Torsional levels of 4-hydroxyisoxazole

Let φ be the C(also bonded to H and O)–C–O–H dihedral angle of 4-hydroxyisoxazole (SMILES Oc1cnoc1). In cm⁻¹, on 2π-periodic functions,

H = −F d²/dφ² + V, F = 21.6, V = 252 + 13 cos φ − 234 cos 2φ − 41 cos 3φ + 10 cos 4φ.

V was fitted to MP2/def2-TZVP energies along a relaxed scan (rms error 0.5 cm⁻¹), and F to the inverse reduced moment of inertia; the rounded numbers define H. Let E₀ < E₁ < … be the levels whose states are even in φ. Bound the ground level E₀ and the spacings above it, and find what they prove about the shape of 4-hydroxyisoxazole. All claims are about this model, not about experiment.

Bounds, including derived ones, the tabulated min U and any figure marked "at least", are rounded outwards (lower ones down, upper ones up). Percentages come from the printed numbers.

Between 0° and 180°, V peaks at 83° (504.2). The well at 0° has V = 0.00 and V″ = 1132.0, so its harmonic quantum is √(2·21.6·1132.0) = 221.14 and its harmonic ground level 110.57. The well at 180° has V = 56.00 and V″ = 420.00, so its harmonic quantum is √(2·21.6·420.00) = 134.70 and its harmonic ground level 123.35.

For any S(φ), Barta's inequality with exp S gives E₀ ≥ min U, where U = V − 21.6(S″ + S′²). A cosine series S makes U a polynomial in cos φ, whose minimum is checked by Sturm's theorem.

S = 1.3 cos φ gives U ≈ 233.7 + 41.1 cos φ − 215.7 cos 2φ − 41.0 cos 3φ + 10.0 cos 4φ, with the minima 28.1 at 0° and 27.9 at 180°.

S = 1.37 cos φ + 0.83 cos 2φ gives a U with the minima 97.92 at 18° and 98.12 at 178°.

S = 1.78 cos φ + 0.936 cos 2φ − 0.086 cos 3φ gives a U with the minima 101.32 at 18° and 101.34 at 156°.

cosines in S | best min U found | distance to the upper bound 104.609868, relative to the zero-point energy 105 | time
1 | 27.9 | 73% | 60 ms
2 | 97.9 | 6.4% | 100 ms
3 | 101.3 | 3.2% | 100 ms
4 | 103.80 | 0.77% | 200 ms
6 | 104.584 | 0.025% | 300 ms
8 | 104.6070 | 0.0027% | 500 ms
12 | 104.60970 | 0.00016% | 1.5 s

Excited levels need another argument. Keep cos mφ for m ≤ M. Within the omitted waves H ≥ 21.6m², and only the first 4 of them couple back, so a finite matrix bounds every level from below. That floor passes E₁ only from m ≈ √(126.5/21.6) = 2.4. The upper ends are Ritz values, and the results after this table use M = 12.

M | E₀ | E₁ | time
4 | [103.3, 106.9] | [126.31, 126.70] | 5 ms
6 | [104.596, 104.661] | [126.45759, 126.45789] | 6 ms
8 | [104.60980, 104.61028] | [126.457640, 126.457660] | 8 ms
10 | [104.609867, 104.609869] | [126.457642, 126.457643] | 8 ms
12 | [104.609867, 104.609868] | [126.457642, 126.457643] | 10 ms

In this table Barta's bound with 4 cosines is passed at M = 6. The lowest harmonic level, 110.57, is too high by at least 5.9.

With E₁ in [126.457642, 126.457643], the spacing E₁ − E₀ is 21.847 to 21.848. The same truncation works in the other sector, where the bounds are subtracted before rounding. Among sin mφ, the lowest level is 163.82 to 163.83 above E₀. E₀ is about 399.6 below the lowest peak, at 83°.

Which levels belong to the well at 180°? A Ritz vector's residual, over the certified distance to the neighbouring levels, bounds the error in any probability (Davis–Kahan), here by 0.0002. The weights from 83° to 180°, with its symmetric images, are:

level | energy | weight
E₀ | [104.609867, 104.609868] | ≤ 0.001
E₁ | [126.457642, 126.457643] | ≥ 0.999

So E₁ is the first of these levels to lie mostly in that range, and it is below the well's rim, 504.2. That conformer of 4-hydroxyisoxazole is 21.847 to 21.848 cm⁻¹ above the ground level. Against the well at 0°, the minima alone would say 56.00, and the harmonic levels 12.78.

Gaps and ratios use the printed bounds unless stated. Intermediate decimals and uncertified values are each rounded from full precision.